Energy bounds for the spin-½ transverse-field Ising chain with bonds from the substitution A → AB, B → AAAA

An infinite chain has spins Sₙ of length ½ (ħ = 1). A bond of type A adds −0.25 SˣₙSˣₙ₊₁ to H, and one of type B adds −SˣₙSˣₙ₊₁. Each site adds −0.25 Sᶻₙ. The letters are those of the infinite word that A → AB, B → AAAA generates. Bound the ground-state energy per site, e.

Bounds are rounded outwards (lower ones down, upper ones up). Gaps come from the printed bounds.

The word begins ABAAAAABABABABABAAAAABAA. The letter counts transform by [[1, 4], [1, 0]], with leading eigenvalue (1 + √17)/2, so A and B have frequencies (7 − √17)/4 and (−3 + √17)/4. Counting longer words in the substituted ones gives theirs likewise. Share each term equally among the windows of three spins that hold it. H is the sum of the windows' operators, so e is at least the mean of their lowest levels.

bonds | frequency | operator | lowest level
AA | (5 − √17)/2 | −0.125 Sˣ₁Sˣ₂ − 0.125 Sˣ₂Sˣ₃ − (1/12) Sᶻ₁ − (1/12) Sᶻ₂ − (1/12) Sᶻ₃ | −0.1367
AB | (−3 + √17)/4 | −0.125 Sˣ₁Sˣ₂ − 0.5 Sˣ₂Sˣ₃ − (1/12) Sᶻ₁ − (1/12) Sᶻ₂ − (1/12) Sᶻ₃ | −0.1998
BA | (−3 + √17)/4 | −0.5 Sˣ₁Sˣ₂ − 0.125 Sˣ₂Sˣ₃ − (1/12) Sᶻ₁ − (1/12) Sᶻ₂ − (1/12) Sᶻ₃ | −0.1998

So e ≥ −0.1722.

On four spins equal shares give −0.1694. Shares may depend on the word, if they still add up along the chain. These optimized and rounded ones do better:

bonds | frequency | operator | lowest level
AAA | (15 − 3√17)/8 | −0.06 Sˣ₁Sˣ₂ − 0.12 Sˣ₂Sˣ₃ − 0.07 Sˣ₃Sˣ₄ − 0.12 Sᶻ₂ − 0.12 Sᶻ₃ − 0.01 Sᶻ₄ | −0.1335
AAB | (5 − √17)/8 | −0.06 Sˣ₁Sˣ₂ − 0.18 Sˣ₂Sˣ₃ − 0.48 Sˣ₃Sˣ₄ − 0.12 Sᶻ₂ − 0.16 Sᶻ₃ − 0.07 Sᶻ₄ | −0.2394
ABA | (−3 + √17)/4 | −0.04 Sˣ₂Sˣ₃ − 0.01 Sˣ₃Sˣ₄ − 0.02 Sᶻ₃ − 0.01 Sᶻ₄ | −√61/400 ≈ −0.0195
BAA | (5 − √17)/8 | −0.48 Sˣ₁Sˣ₂ − 0.18 Sˣ₂Sˣ₃ − 0.07 Sˣ₃Sˣ₄ − 0.08 Sᶻ₁ − 0.16 Sᶻ₂ − 0.12 Sᶻ₃ − 0.01 Sᶻ₄ | −0.2479
BAB | (−11 + 3√17)/8 | −0.48 Sˣ₁Sˣ₂ − 0.24 Sˣ₂Sˣ₃ − 0.48 Sˣ₃Sˣ₄ − 0.08 Sᶻ₁ − 0.16 Sᶻ₂ − 0.16 Sᶻ₃ − 0.07 Sᶻ₄ | −0.3588

So e ≥ −0.1643.

From above, cut the chain into blocks in symmetrized ground states, so that cut bonds average to zero. For example, open blocks have ground energies −0.258 for A, −0.354 for B, −0.524 for AAA, −0.622 for AAB, −0.623 for ABA and −0.721 for BAB. Optimized cuts give e ≤ −0.1557 for blocks of up to 2 spins, −0.1585 for 4, −0.1596 for 6, −0.1600 for 8, −0.1604 for 10, −0.1606 for 12 and −0.1609 for 14. With up to six, the main blocks are AABAA (40% of the spins), BABAB (26%) and AABAB (14%). After 7 substitutions A and B become blocks of 622 and 984 spins that tile the chain with the frequencies of A and B. On them, matrix-product states of bond dimension 16 have energies of at most −101.087 and −157.333, so the mean energy over the mean length gives e ≤ −0.16151.

In the optimized lower bounds below, each window may pass to the next any operator on their common spins, which can beat the shares printed above. A gap is the distance to −0.16151, as a fraction of |e| ≈ 0.16151.

spins | words | equal shares | gap | optimized | gap | time
3 | 3 | −0.1722 | 6.6% | −0.1663 | 3.0% | 0.1 s
4 | 5 | −0.1694 | 4.9% | −0.1638 | 1.4% | 0.3 s
5 | 7 | −0.1677 | 3.8% | −0.1627 | 0.74% | 0.4 s
6 | 10 | −0.1667 | 3.2% | −0.16228 | 0.48% | 3 s

Hence −0.16228 ≤ e ≤ −0.16151. The lower bound comes from the optimized windows of six spins in this table, by a separate certificate that is not printed.